Euler–Rayleigh sums for a confined well in three dimensions

(a) A particle in three dimensions is kept in r < 1, with ψ = 0 at r = 1. It has H = p² − λv, with ħ = 1 and v = r. Enclose the coupling λ₁ above which it has a negative level. Also bound the next such coupling λ₂ with the same symmetry.
(b) Enclose the coupling λ₁ above which it has a negative level with angular momentum ℓ = 1. The rest is as in (a).
(c) Enclose the coupling λ₁ above which it has a negative level with angular momentum ℓ = 2. The rest is as in (a).

Bounds are rounded outwards (lower ones down, upper ones up). Gaps and percentages come from the rounded numbers as printed.

(a) The lowest state f is radial. Here ∇²f = f″ + 2f′/r, with weight r². The wall sets f(1) = 0. The regular solution of −∇²f = λvf is Σ(−λ)ᵏfₖ, with f₀ = 1, and each rⁿ in vfₖ puts rⁿ⁺²/((n + 2)(n + 3)) into fₖ₊₁. With cₖ = fₖ(1), Σ(−λ)ᵏcₖ is entire of order ½ and equals Π(1 − λ/λⱼ). Newton's identities give sₖ = Σλⱼ⁻ᵏ, and sₖ^(−1/k) < λ₁ < sₖ₋₁/sₖ.

Order 1:
  f₁ = r³/12
  c₁ = 1/12
  s₁ = c₁ = 1/12
so λ₁ ≥ 12.

Order 2:
  f₂ = r⁶/504
  c₂ = 1/504
  s₂ = c₁s₁ − 2c₂ = 1/144 − 1/252 = 1/336
so λ₁ ≥ 18.33 and λ₁ ≤ 28.

Order 3:
  f₃ = r⁹/45360
  c₃ = 1/45360
  s₃ = c₁s₂ − c₂s₁ + 3c₃ = 1/4032 − 1/6048 + 1/15120 = 1/6720
so λ₁ ≥ 18.87 and λ₁ ≤ 20.

Order 4:
  f₄ = r¹²/7076160
  c₄ = 1/7076160
  s₄ = c₁s₃ − c₂s₂ + c₃s₁ − 4c₄ = 1/80640 − 1/169344 + 1/544320 − 1/1769040 = 19/2446080
so λ₁ ≥ 18.942 and λ₁ ≤ 19.158.

Order 5:
  f₅ = r¹⁵/1698278400
  c₅ = 1/1698278400
  s₅ = c₁s₄ − c₂s₃ + c₃s₂ − c₄s₁ + 5c₅ = 19/29352960 − 1/3386880 + 1/15240960 − 1/84913920 + 1/339655680 = 1/2446080
so λ₁ ≥ 18.9537 and λ₁ ≤ 19.

So 18.9537 ≤ λ₁ ≤ 19.0000, a gap of 0.24% of λ₁ itself. Numerically (uncertified) λ₁ ≈ 18.95627. On the same scale the lower bounds 12.0000, 18.3300, 18.8700, 18.9420 and 18.9537 miss it by 37%, 3.3%, 0.46%, 0.075% and 0.014%, and the upper bounds 28.0000, 20.0000, 19.1580 and 19.0000 by 48%, 5.5%, 1.1% and 0.23%.

Removing the first term from s₂, which works best, gives λ₂ ≥ (1/336 − 1/19²)^(−1/2) ≥ 69.6, against about 81.9 (uncertified).

(b) Writing ψ = rYf(r), with Y a spherical harmonic, makes f a radial function in 5 dimensions, with ∇²f = f″ + 4f′/r and weight r⁴. The regular solution of −∇²f = λvf is Σ(−λ)ᵏfₖ, with f₀ = 1, and each rⁿ in vfₖ puts rⁿ⁺²/((n + 2)(n + 5)) into fₖ₊₁.

Order 1:
  f₁ = r³/18
  c₁ = 1/18
  s₁ = c₁ = 1/18
so λ₁ ≥ 18.

Order 2:
  f₂ = r⁶/972
  c₂ = 1/972
  s₂ = c₁s₁ − 2c₂ = 1/324 − 1/486 = 1/972
so λ₁ ≥ 31.1 and λ₁ ≤ 54.

Order 3:
  f₃ = r⁹/104976
  c₃ = 1/104976
  s₃ = c₁s₂ − c₂s₁ + 3c₃ = 1/17496 − 1/17496 + 1/34992 = 1/34992
so λ₁ ≥ 32.7 and λ₁ ≤ 36.

Order 4:
  f₄ = r¹²/18895680
  c₄ = 1/18895680
  s₄ = c₁s₃ − c₂s₂ + c₃s₁ − 4c₄ = 1/629856 − 1/944784 + 1/1889568 − 1/4723920 = 1/1180980
so λ₁ ≥ 32.965 and λ₁ ≤ 33.75.

So 32.965 ≤ λ₁ ≤ 33.750, a gap of 2.4% of λ₁ itself. Numerically (uncertified) λ₁ ≈ 33.0344. On the same scale the lower bounds 18.000, 31.100, 32.700 and 32.965 miss it by 46%, 5.9%, 1.0% and 0.21%, and the upper bounds 54.000, 36.000 and 33.750 by 63%, 9.0% and 2.2%.

Removing the first term from s₂, which works best, gives λ₂ ≥ (1/972 − 1/33.75²)^(−1/2) ≥ 81.4, against about 110.7 (uncertified).

(c) Writing ψ = r²Yf(r), with Y a spherical harmonic, makes f a radial function in 7 dimensions, with ∇²f = f″ + 6f′/r and weight r⁶. The regular solution of −∇²f = λvf is Σ(−λ)ᵏfₖ, with f₀ = 1, and each rⁿ in vfₖ puts rⁿ⁺²/((n + 2)(n + 7)) into fₖ₊₁.

Order 1:
  f₁ = r³/24
  c₁ = 1/24
  s₁ = c₁ = 1/24
so λ₁ ≥ 24.

Order 2:
  f₂ = r⁶/1584
  c₂ = 1/1584
  s₂ = c₁s₁ − 2c₂ = 1/576 − 1/792 = 1/2112
so λ₁ ≥ 45.9 and λ₁ ≤ 88.

Order 3:
  f₃ = r⁹/199584
  c₃ = 1/199584
  s₃ = c₁s₂ − c₂s₁ + 3c₃ = 1/50688 − 1/38016 + 1/66528 = 1/118272
so λ₁ ≥ 49.08 and λ₁ ≤ 56.

Order 4:
  f₄ = r¹²/40715136
  c₄ = 1/40715136
  s₄ = c₁s₃ − c₂s₂ + c₃s₁ − 4c₄ = 1/2838528 − 1/3345408 + 1/4790016 − 1/10178784 = 29/176934912
so λ₁ ≥ 49.69 and λ₁ ≤ 51.59.

So 49.69 ≤ λ₁ ≤ 51.59, a gap of 3.8% of λ₁ itself. Numerically (uncertified) λ₁ ≈ 49.900. On the same scale the lower bounds 24.00, 45.90, 49.08 and 49.69 miss it by 52%, 8.0%, 1.6% and 0.42%, and the upper bounds 88.00, 56.00 and 51.59 by 76%, 12% and 3.4%.

Removing the first term from s₂, which works best, gives λ₂ ≥ (1/2112 − 1/51.59²)^(−1/2) ≥ 101.1, against about 142.5 (uncertified).